Enclosing the natural occupation numbers of phosphonium

Phosphonium, PH₄⁺, is a regular tetrahedron with twofold axes x, y and z. It has P–H = 1.41 Å. Ĥ is the Coulomb Hamiltonian of 8 electrons (10 more are frozen) in 8 orbitals: 3a₁² 2t₂⁶ of Hartree–Fock (RHF) in cc-pVDZ, and the 4 virtual combinations closest to the STO-3G space. Its rounded integrals define a finite-basis problem, not the continuum one. Energies are in mEh, with totals counted from E(RHF) = −342.785 Eh. The Fock levels are 3a₁ −1173 (63% on P), 2t₂ −831 (54% on H), 4a₁ 120 (63% on H) and 3t₂ 168 (54% on P). Percentages are uncertified weights of orbitals on sets of like atoms and, below, of vectors in excitations i → a of the RHF determinant (only the largest are listed).

ψ is the lowest of 468 ¹A states (in D₂), and n₁ ≥ … ≥ n₈ are the eigenvalues of its spin-summed one-electron density matrix. Given sharp floors L under its energy and β under the next level, bound them from the energies E and occupations of trial states φ: the normalized Møller–Plesset wavefunctions through a given order. Bounds are rounded outwards. Widths are taken from the printed bounds; other table entries, intermediate steps and diagnostics use unrounded values.

As an exception, sums of occupations come from their rounded bounds. The margin (±) from Weyl's inequality is rounded up.

The second ¹A level (89% 2t₂ → 3t₂), rounded down, is β = 595. A verified Cholesky factorization of Ĥ − β plus a rank-one term proves that only ψ lies below it (this step needs the whole matrix, and is not timed below). A converged Temple bound gives L ≈ −60.402. By Eckart, the angle between φ and ψ has sin²θ ≤ (E − L)/(β − L). Half of any orbital's occupation is a probability, sin²α, and no measurement separates two states by more than their angle, so α moves by at most θ. By min–max this holds for each n_k.

Order 2 lies 1.5096 above L, so θ ≤ arcsin √(1.5096/655.402) ≈ 0.04802. Its n₅ = 0.0204 has α = 0.1011, so ψ's lies between 2 sin²(0.1011 − θ) and 2 sin²(0.1011 + θ), in [0.005, 0.045]. Its n₄ = 1.9813 has α = 1.4738, so ψ's lies between 2 sin²(1.4738 − θ) and 2 sin²(1.4738 + θ), in [1.958, 1.996]. Weyl's inequality with the trace distance gives only n₅ = 0.0204 ± 0.0960, which does not even prove it positive. The last column divides by the uncertified true n₅ = 0.0273.
φ | dimension | ms to find φ | E − L | θ ≤ | true θ (uncertified) | n₄ of φ | of ψ | n₅ of φ | of ψ | width/n₅
RHF | 1 | <0.1 | 60.4 | 0.309 | 0.21 | 2 | [1.815, 2] | 0 | [0, 0.185] | 6.8
order 1 | 45 | 0.2 | 8.41 | 0.114 | 0.081 | 1.9896 | [1.931, 2] | 0.0113 | [0, 0.071] | 2.6
order 2 | 319 | 0.2 | 1.51 | 0.0481 | 0.034 | 1.9813 | [1.958, 1.996] | 0.0204 | [0.005, 0.045] | 1.5
order 3 | 463 | 0.3 | 0.299 | 0.0214 | 0.015 | 1.9774 | [1.967, 1.986] | 0.0245 | [0.016, 0.035] | 0.70
order 4 | 468 | 0.4 | 0.0619 | 0.00973 | 0.0065 | 1.9758 | [1.9713, 1.9799] | 0.0262 | [0.0220, 0.0309] | 0.33
order 6 | 468 | 0.5 | 0.00286 | 0.00209 | 0.0014 | 1.9748 | [1.9739, 1.9758] | 0.0272 | [0.0262, 0.0282] | 0.073
order 8 | 468 | 0.6 | 0.000140 | 0.000462 | 0.00030 | 1.9747 | [1.97449, 1.97491] | 0.0273 | [0.02708, 0.02752] | 0.016

With order 8's θ ≤ 0.000462:
occupation | φ's natural orbital | in φ | α | in ψ
n₁ | 100% 3a₁ | 1.98650 | 1.48855 | [1.98635, 1.98666]
n₂, n₃, n₄ | 100% 2t₂ | 1.97470 | 1.45809 | [1.97449, 1.97491]
n₅ | 100% 4a₁ | 0.02730 | 0.11710 | [0.02708, 0.02752]
n₆, n₇, n₈ | 100% 3t₂ | 0.02070 | 0.10191 | [0.02051, 0.02089]

The weak occupations, from n₅ on, add up to [0.0886, 0.0902], while 8 less the others gives [0.0886, 0.0902]. Between 0.02 and 1.98, a common rule for choosing active orbitals, lie n₂ to n₈, and provably no others. Lowering L by 0.1 would widen n₅ to [0.021, 0.034], by 1 to [0.012, 0.049] and by 10 to [0, 0.114].

Varying P–H, with new orbitals, order 8 gives:
P–H | E − L | β − L | θ ≤ | n₄ of φ | of ψ | n₅ of φ | of ψ
1.41 Å | 0.000140 | 655 | 0.000462 | 1.9747 (2t₂) | [1.97449, 1.97491] | 0.0273 (4a₁) | [0.02708, 0.02752]
1.60 Å | 0.000667 | 522 | 0.00114 | 1.9583 (2t₂) | [1.9576, 1.9590] | 0.0474 (4a₁) | [0.0467, 0.0482]
1.90 Å | 0.00580 | 332 | 0.00419 | 1.9133 (2t₂) | [1.9098, 1.9167] | 0.1037 (4a₁) | [0.1000, 0.1075]
2.30 Å | 0.0648 | 155 | 0.0205 | 1.8023 (2t₂) | [1.777, 1.827] | 0.2462 (4a₁) | [0.220, 0.274]

So n₅ rises at each step from 1.41 Å to 2.30 Å.